A wire network of seven cells at flux 1/6 per square

· 1 · · ·
· 2 3 3 ·
4 4 5 5 ·
4 4 5 5 6
· 7 · · ·

Equal digits mark the unit squares of one cell, and thin wires follow the cells' outlines. With f = 1/6 flux quanta per square, bound the lowest eigenvalue λ of (−i d/ds − a)², where a is the vector potential along a wire and junctions are Kirchhoff. In a superconductor, λ sets the Little–Parks shift of Tc.

Bounds are rounded outwards (lower ones down, upper ones up). Percentages come from the printed bounds.

From the picture's lower left corner, the junctions are at A(1, 4), B(2, 4), C(1, 3), D(2, 3), E(4, 3), F(4, 2), G(1, 1), H(2, 1), I(4, 1). A ring of length P whose flux is δ from an integer costs at least (2πδ/P)². Share out each wire's kinetic energy among rings:

cells enclosed | wires | P | flux | level | share | share×level ≥
1 | AB AB′ | 4 | 1/6 | π²/144 | 5/12 | 0.0285
3 | BD BE DE | 6 | 1/3 | π²/81 | 1/4 | 0.0304
4 | CD CG DH GH | 8 | 2/3 | π²/144 | 1/4 | 0.0171
5 | DE DH EF FI HI | 8 | 2/3 | π²/144 | 1/12 | 0.0057
6 | FI FI′ | 4 | 1/6 | π²/144 | 5/12 | 0.0285
7 | GH GH′ | 4 | 1/6 | π²/144 | 1/2 | 0.0342
1, 2 | AB′ AC BD CD | 6 | 1/3 | π²/81 | 1/12 | 0.0101
4, 7 | CD CG DH GH′ | 10 | 5/6 | π²/900 | 1/12 | 0.0009
2, 4, 5 | AB AC BD CG DE EF FI GH HI | 14 | 3/2 | π²/196 | 1/4 | 0.0125
4, 5, 7 | CD CG DE EF FI GH′ HI | 14 | 3/2 | π²/196 | 1/6 | 0.0083
2, 3, 4, 7 | AB AC BE CG DE DH GH′ | 16 | 4/3 | π²/576 | 1/12 | 0.0014
2, 4, 5, 7 | AB AC BD CG DE EF FI GH′ HI | 16 | 5/3 | π²/576 | 1/12 | 0.0014
1, 2, 3, 4, 7 | AB′ AC BE CG DE DH GH′ | 18 | 3/2 | π²/324 | 1/12 | 0.0025
1, 2, 3, 5, 6 | AB′ AC BE CD DH EF FI′ HI | 16 | 3/2 | π²/256 | 5/12 | 0.0160

No wire's shares may exceed 1 in all, and each wire collects share×level from every ring through it. The phase θ is for later.

wire | cells beside it | ℓ | θ = 2πf∫x dy | share used | cost per probability
AB | 1, 2 | 1 | 0 | 5/6 | 0.0285 + 0.0125 + 0.0014 + 0.0014 = 0.0438
AB′ | 1 | 3 | −π/3 | 1 | 0.0285 + 0.0101 + 0.0025 + 0.0160 = 0.0571
AC | 2 | 1 | −π/3 | 1 | 0.0101 + 0.0125 + 0.0014 + 0.0014 + 0.0025 + 0.0160 = 0.0439
BD | 2, 3 | 1 | −2π/3 | 2/3 | 0.0304 + 0.0101 + 0.0125 + 0.0014 = 0.0544
BE | 3 | 3 | −4π/3 | 5/6 | 0.0304 + 0.0014 + 0.0025 + 0.0160 = 0.0503
CD | 2, 4 | 1 | 0 | 1 | 0.0171 + 0.0101 + 0.0009 + 0.0083 + 0.0160 = 0.0524
CG | 4 | 4 | 0 | 1 | 0.0171 + 0.0009 + 0.0125 + 0.0083 + 0.0014 + 0.0014 + 0.0025 = 0.0441
DE | 3, 5 | 2 | 0 | 1 | 0.0304 + 0.0057 + 0.0125 + 0.0083 + 0.0014 + 0.0014 + 0.0025 = 0.0622
DH | 4, 5 | 2 | −4π/3 | 1 | 0.0171 + 0.0057 + 0.0009 + 0.0014 + 0.0025 + 0.0160 = 0.0436
EF | 5 | 1 | −4π/3 | 1 | 0.0057 + 0.0125 + 0.0083 + 0.0014 + 0.0160 = 0.0439
FI | 5, 6 | 1 | −4π/3 | 1 | 0.0057 + 0.0285 + 0.0125 + 0.0083 + 0.0014 = 0.0564
FI′ | 6 | 3 | −5π/3 | 5/6 | 0.0285 + 0.0160 = 0.0445
GH | 4, 7 | 1 | 0 | 1 | 0.0171 + 0.0342 + 0.0125 = 0.0638
GH′ | 7 | 3 | π/3 | 1 | 0.0342 + 0.0009 + 0.0083 + 0.0014 + 0.0014 + 0.0025 = 0.0487
HI | 5 | 2 | 0 | 1 | 0.0057 + 0.0125 + 0.0083 + 0.0014 + 0.0160 = 0.0439

The cheapest wire bounds the whole, so λ ≥ 0.0436, set by DH. From above, London's trial state has constant modulus. If its phase winds (0, 0, 0, 1, 1, 0, 0) times around the cells, its loop currents 2πj obey Kirchhoff's equations, with lengths as resistances and winding − flux as the source:

4j₁ − j₂ = −1/6
−j₁ + 4j₂ − j₃ − j₄ = −1/6
−j₂ + 6j₃ − 2j₅ = −1/3
−j₂ + 8j₄ − 2j₅ − j₇ = 1 − 2/3
−2j₃ − 2j₄ + 8j₅ − j₆ = 1 − 2/3
−j₅ + 4j₆ = −1/6
−j₄ + 4j₇ = −1/6

Thus j ≈ (−0.0566045, −0.0597513, −0.0543228, 0.0385888, 0.0335740, −0.0332732, −0.0320195), and Σj×(right side) ≈ 0.0724366. Times 4π², over the total length 29, this gives λ ≤ 0.09861. The windings (0, 0, 1, 1, 0, 0, 0) give the next-lowest value, 0.1829.

Solving on each wire gives an exact count. The levels below k² number Σ⌊kℓ/π⌋ plus the negative pivots of the Hermitian matrix with diagonal Σ cot kℓ and off-diagonals −Σexp(iθ)/sin kℓ.

Here every kℓ is below π, so only the pivots count.

k | pivots, A to I | count
0.2968 | 7.35, 5.74, 4.68, 4.25, 4.87, 4.95, 4.04, 1.72, 0.0025 | 0
0.2969 | 7.35, 5.74, 4.68, 4.25, 4.87, 4.95, 4.03, 1.72, −0.0020 | 1

The count gives 0.088090 ≤ λ ≤ 0.088150. The rings reach 49% of that upper bound, and London's exceeds it by 12%.

The three methods at this and other fields:

flux f | rings' bound, best shares | λ | London's bound | windings
1/12 | 0.0318 | 0.0739 to 0.0740 | 0.0941 | (0, 0, 0, 0, 1, 0, 0)
1/6 | 0.0470 | 0.088090 to 0.088150 | 0.0987 | (0, 0, 0, 1, 1, 0, 0)
1/4 | 0.0541 | 0.115 to 0.116 | 0.144 | (0, 0, 1, 1, 1, 0, 0)
1/3 | 0.0454 | 0.202 to 0.203 | 0.240 | (0, 0, 1, 2, 1, 0, 0)
5/12 | 0.0495 | 0.207 to 0.208 | 0.288 | (1, 0, 1, 2, 2, 0, 0)
1/2 | 0.0739 | 0.177 to 0.178 | 0.311 | (0, 1, 1, 2, 2, 0, 0)